An infinite buckled honeycomb sheet of BBi, with a cell of 7 bohr and model ions

The sheet has two axes of 7 bohr at 120°, and each cell holds B at (1/3, 2/3, 0.65) and Bi at (2/3, 1/3, −0.65), given as two fractions of those axes and a height z in bohr. The atoms are clamped model ions, with Z = 3, r_c = 0.9 for B, and Z = 5, r_c = 1.1 for Bi. They repel as point charges, and attract an electron by −Z[erf(2r/r_c + 2) + erf(2r/r_c − 2)]/2r. Electrons, N = 8 per cell, move in all of three-dimensional space with kinetic energy p²/2 and repulsion 1/r (atomic units). Bound the ground-state energy per cell, e, in the limit of large periodic supercells. Then do the same for a second geometry (checkerboard sheet), with N = 8. That sheet has two perpendicular axes of 6.2 bohr, and each cell holds B at (0, 0, 0) and Bi at (1/2, 1/2, 0), given as two fractions of those axes and a height z in bohr.

Bounds are rounded outwards (lower ones down, upper ones up). Gaps, percentages and bounds on energy differences come from the printed numbers.

From below. Replace the repulsion by erf(r/s)/r with s = 1.8, which is smaller and has a positive Fourier transform. Its energy then lies above its tangent at any reference charge (Onsager). Neutralize each ion by Gaussian clouds ∝ exp(−r²/w²), with the charges B 3 (w = 1.9); Bi 5 (w = 2.1). The electrons become independent, and a cloud of charge q adds q erf(r/√(w² + s²))/r to its ion's potential, which makes it short-ranged:

r | 0.5 | 1 | 2 | 3 | 5
B | 0.65 | −0.64 | −0.42 | −0.11 | −0.0041
Bi | 1.4 | −0.038 | −0.74 | −0.21 | −0.011

The constants per cell are −N/(s√π) = −2.508 for the electrons' self-energy, −5.632 for the clouds', and 0.839 from the leftover repulsions Σqq′ erfc(d/√(w² + w′² + s²))/d between sites at distance d. They come from these pairs, at unrounded d:

pair | d | number per cell | energy
B–Bi | 4.245 | 3 | 0.780
B–B | 7.000 | 3 | 0.009
Bi–Bi | 7.000 | 3 | 0.047
B–Bi | 8.187 | 3 | 0.003
others | – | – | 5×10⁻⁵

Neumann walls can only lower the levels, so cut space at a centred slab of thickness 13. Outside it the potential exceeds −0.0025, so nothing there lies below the Fermi level, −0.0802. Each screened ion's potential is negative from the walls on, so adding its mirror images lowers the potential inside and makes it periodic. Those bands are certified with 1414 cosine and plane waves, where a Schur complement for the others costs 0.00087, and on 121 k-points, where concavity in k costs 0.012. With both allowances they sum to at least −2.140, and the occupied ones, with all but the farthest waves' part of that complement, are:

band | near k = 0 | sampled range | electrons | energy
1 | −0.528 | −0.528 to −0.404 | 2 | −0.931
2 | −0.195 | −0.376 to −0.192 | 2 | −0.596
3 | −0.093 | −0.246 to −0.093 | 2 | −0.364
4 | −0.093 | −0.146 to −0.080 | 2 | −0.236
The energies total −2.127. Concavity, the farthest waves and rounding take off another 0.013.

From above. Take Bloch orbitals that vanish on the walls (1323 waves, periodic parts frozen around each of 36 k-points). Confining the electric field to the slab can only raise its energy (Thomson), which bounds the electrostatics by an Ewald sum over mirror images, whose cores only repel. The freezing damps exchange at separation r by no more than a factor 1 − (r/20)², and what lies beyond is negative and dropped.

trial state | kinetic | ions and Hartree ≤ | exchange ≤ | e ≤ | time
unpolarized | 2.800 | −8.274 | −1.995 | −7.46 | 15 s

The lower bound depends on the clouds as follows, each with its own s. The sums list the three constants in the order above, and gaps are relative to the trial state's exchange energy.

clouds | s | constants + bands | e ≥ | gap to −7.46, over 1.995 | time
points (w = 0) | 2.6 | −1.736 − 7.378 + 0.224 − 1.662 | −10.56 | 155% | 10 s
B 3 (w = 1.9); Bi 5 (w = 2.1) | 1.8 | −2.508 − 5.632 + 0.839 − 2.140 | −9.45 | 100% | 11 s

At fixed clouds, s trades two losses, measured here in the best trial state: the dropped repulsion erfc(r/s)/r, mirror images included, and the energy of the density's fluctuations about its mean.

s | dropped repulsion | fluctuations | constants + bands | e ≥
0.81 | 0.169 | 3.72 | −5.572 − 6.391 + 0.456 − 0.417 | −11.93
1.3 | 0.449 | 1.80 | −3.472 − 6.052 + 0.601 − 0.937 | −9.86
1.8 | 0.884 | 1.02 | −2.508 − 5.632 + 0.839 − 2.140 | −9.45
2.2 | 1.34 | 0.704 | −2.052 − 5.278 + 1.100 − 3.382 | −9.62
2.7 | 2.01 | 0.473 | −1.672 − 4.847 + 1.524 − 5.149 | −10.15

The walls can also be moved in. The spreads are the electrons' uncertified rms z.

slab | potential outside ≥ | e ≥ (Neumann) | spread | e ≤ (Dirichlet) | spread
8 | −0.14 | −9.58 | some at the floor | −7.29 | 1.44
11 | −0.015 | −9.46 | 1.61 | −7.45 | 1.59
13 | −0.0025 | −9.45 | 1.59 | −7.46 | 1.62

So −9.45 ≤ e ≤ −7.46, a gap of 0.249 per electron. Per cell it is 100% of the trial exchange energy and 27% of the upper bound's size. Narrowing the slab to 8 costs 0.13 below and 0.17 above, and there the proved floor outside, which is not sharp, limits the Fermi level. At s = 1.8 the two losses make up 44.4% and 51.3% of the gap, and the band sum's allowances 0.6%, which leaves 3.7% for the rest.

The second sheet. With s = 1.7 and the clouds B 3 (w = 1.9); Bi 5 (w = 2.2), the pair terms include 0.898 from 4 B–Bi at 4.384, 0.017 from 2 B–B at 6.200, 0.108 from 2 Bi–Bi at 6.200 and 0.003 from 2 Bi–Bi at 8.768. In a slab of 12, the floor outside is −0.0024 and the bands fill to −0.0833:

band | parity | near k = 0 | sampled range | electrons | energy
1 | even in z | −0.570 | −0.570 to −0.327 | 2 | −0.973
2 | even in z | −0.134 | −0.444 to −0.134 | 2 | −0.644
3 | even in z | −0.132 | −0.317 to −0.021 | 1.8 | −0.318
4 | even in z | −0.010 | −0.317 to 0.049 | 0.61 | −0.102
5 | odd in z | −0.200 | −0.200 to −0.025 | 1.59 | −0.227
The energies total −2.264. Concavity, the farthest waves and rounding take off another 0.018.

trial state | kinetic | ions and Hartree ≤ | exchange ≤ | e ≤ | time
unpolarized | 2.888 | −8.299 | −1.997 | −7.40 | 9 s

clouds | s | constants + bands | e ≥ | gap to −7.40, over 1.997 | time
points (w = 0) | 2.5 | −1.805 − 7.673 + 0.185 − 1.389 | −10.69 | 165% | 2 s
B 3 (w = 1.9); Bi 5 (w = 2.2) | 1.7 | −2.655 − 5.575 + 1.027 − 2.282 | −9.49 | 105% | 2 s

s | dropped repulsion | fluctuations | constants + bands | e ≥
0.77 | 0.161 | 4.00 | −5.862 − 6.217 + 0.593 − 0.558 | −12.05
1.2 | 0.410 | 2.06 | −3.761 − 5.955 + 0.745 − 1.058 | −10.03
1.7 | 0.863 | 1.15 | −2.655 − 5.575 + 1.027 − 2.282 | −9.49
2.1 | 1.35 | 0.784 | −2.149 − 5.247 + 1.341 − 3.600 | −9.66
2.5 | 1.95 | 0.567 | −1.805 − 4.917 + 1.740 − 5.125 | −10.11

slab | potential outside ≥ | e ≥ (Neumann) | spread | e ≤ (Dirichlet) | spread
7 | −0.16 | −9.70 | some at the floor | −7.14 | 1.29
10 | −0.015 | −9.50 | 1.47 | −7.38 | 1.46
12 | −0.0024 | −9.49 | 1.44 | −7.40 | 1.50

So −9.49 ≤ e ≤ −7.40, a gap of 0.261 per electron. Per formula unit, the second energy minus the first lies between −2.03 and 2.05, though the upper bounds alone differ by 0.06.